A quadrilateral in the magnetic field B = 4

The vertices are (0, 0), (3, 0), (3, 2) and (0, 1). Bound the lowest eigenvalue λ₁ of the continuum (−i∇ − A)², with curl A = B and hard walls.

Bounds, including that on |A|, are rounded outwards (lower ones down, upper ones up). Percentages come from the printed bounds.

The flux is 4×4.5/2π = 2.86 quanta. Take A = B(0.1x − 0.7y + 0.4, 0.3x − 0.1y − 0.6).

corner | A/B | squared
(0, 0) | (0.4, −0.6) | 0.52
(3, 0) | (0.7, 0.3) | 0.58
(3, 2) | (−0.7, 0.1) | 0.5
(0, 1) | (−0.3, −0.7) | 0.58

So |A| ≤ 0.762B, and by the triangle inequality no √λₙ moves faster than 0.762 per unit of B. If the bound so carried for level n exceeds Ritz value n − 1, Lehmann–Goerisch restores tight lower bounds below n. Each step thus spends at least one level. At B = 0, where Lehmann–Goerisch starts the chain from Liu's bound on a higher level, 5.4860 ≤ λ₁ ≤ 5.4861. Each row carries one bound to the next field, checks it against the Ritz value below it, and encloses λ₁ there.

at the old B | new B | carried bound | Ritz | λ₁
λ₁₈ ≥ 63.69 | 0.1 | (√63.69 − 0.0762)² ≥ 62.47 | λ₁₇ ≤ 60.79 | 5.486 to 5.487
λ₁₇ ≥ 60.19 | 0.38 | (√60.19 − 0.21336)² ≥ 56.92 | λ₁₆ ≤ 56.57 | 5.494 to 5.495
λ₁₅ ≥ 55.29 | 0.54 | (√55.29 − 0.12192)² ≥ 53.49 | λ₁₄ ≤ 53.04 | 5.502 to 5.503
λ₁₄ ≥ 52.62 | 0.88 | (√52.62 − 0.25908)² ≥ 48.92 | λ₁₃ ≤ 48.37 | 5.530 to 5.531
λ₁₃ ≥ 48.05 | 1.24 | (√48.05 − 0.27432)² ≥ 44.32 | λ₁₂ ≤ 43.93 | 5.574 to 5.575
λ₁₂ ≥ 43.70 | 1.32 | (√43.70 − 0.06096)² ≥ 42.89 | λ₁₁ ≤ 42.51 | 5.586 to 5.587
λ₁₁ ≥ 42.17 | 1.72 | (√42.17 − 0.3048)² ≥ 38.30 | λ₁₀ ≤ 38.03 | 5.655 to 5.656
λ₁₀ ≥ 37.83 | 2.02 | (√37.83 − 0.2286)² ≥ 35.07 | λ₉ ≤ 34.79 | 5.719 to 5.720
λ₉ ≥ 34.75 | 2.32 | (√34.75 − 0.2286)² ≥ 32.10 | λ₈ ≤ 31.86 | 5.793 to 5.794
λ₈ ≥ 31.79 | 2.66 | (√31.79 − 0.25908)² ≥ 28.93 | λ₇ ≤ 28.68 | 5.888 to 5.889
λ₇ ≥ 28.60 | 3.12 | (√28.60 − 0.35052)² ≥ 24.97 | λ₆ ≤ 24.73 | 6.037 to 6.038
λ₆ ≥ 24.70 | 3.62 | (√24.70 − 0.381)² ≥ 21.05 | λ₅ ≤ 20.92 | 6.224 to 6.225
λ₅ ≥ 20.89 | 4 | (√20.89 − 0.28956)² ≥ 18.32 | λ₄ ≤ 18.24 | 6.38363 to 6.38364

After 13 steps with 606 quintic functions (2.9 s), 6.38363 ≤ λ₁ ≤ 6.38364, a width of 0.0011% of the magnetic shift, which is about 6.38364 − 5.4860 = 0.89764. Also 9.401 ≤ λ₂ ≤ 9.402 and 13.49 ≤ λ₃ ≤ 13.50. The Landau bound λ₁ ≥ B reaches 63% of λ₁, and the diamagnetic bound, which is the field-free 5.4860, reaches 86%. Uncertified, the field-free state has the position covariance C ≈ [0.238, 0.0300; 0.0300, 0.0870], so its shift B² det C/tr C ≈ 0.975 in the best linear gauge is 1.09 times the true one.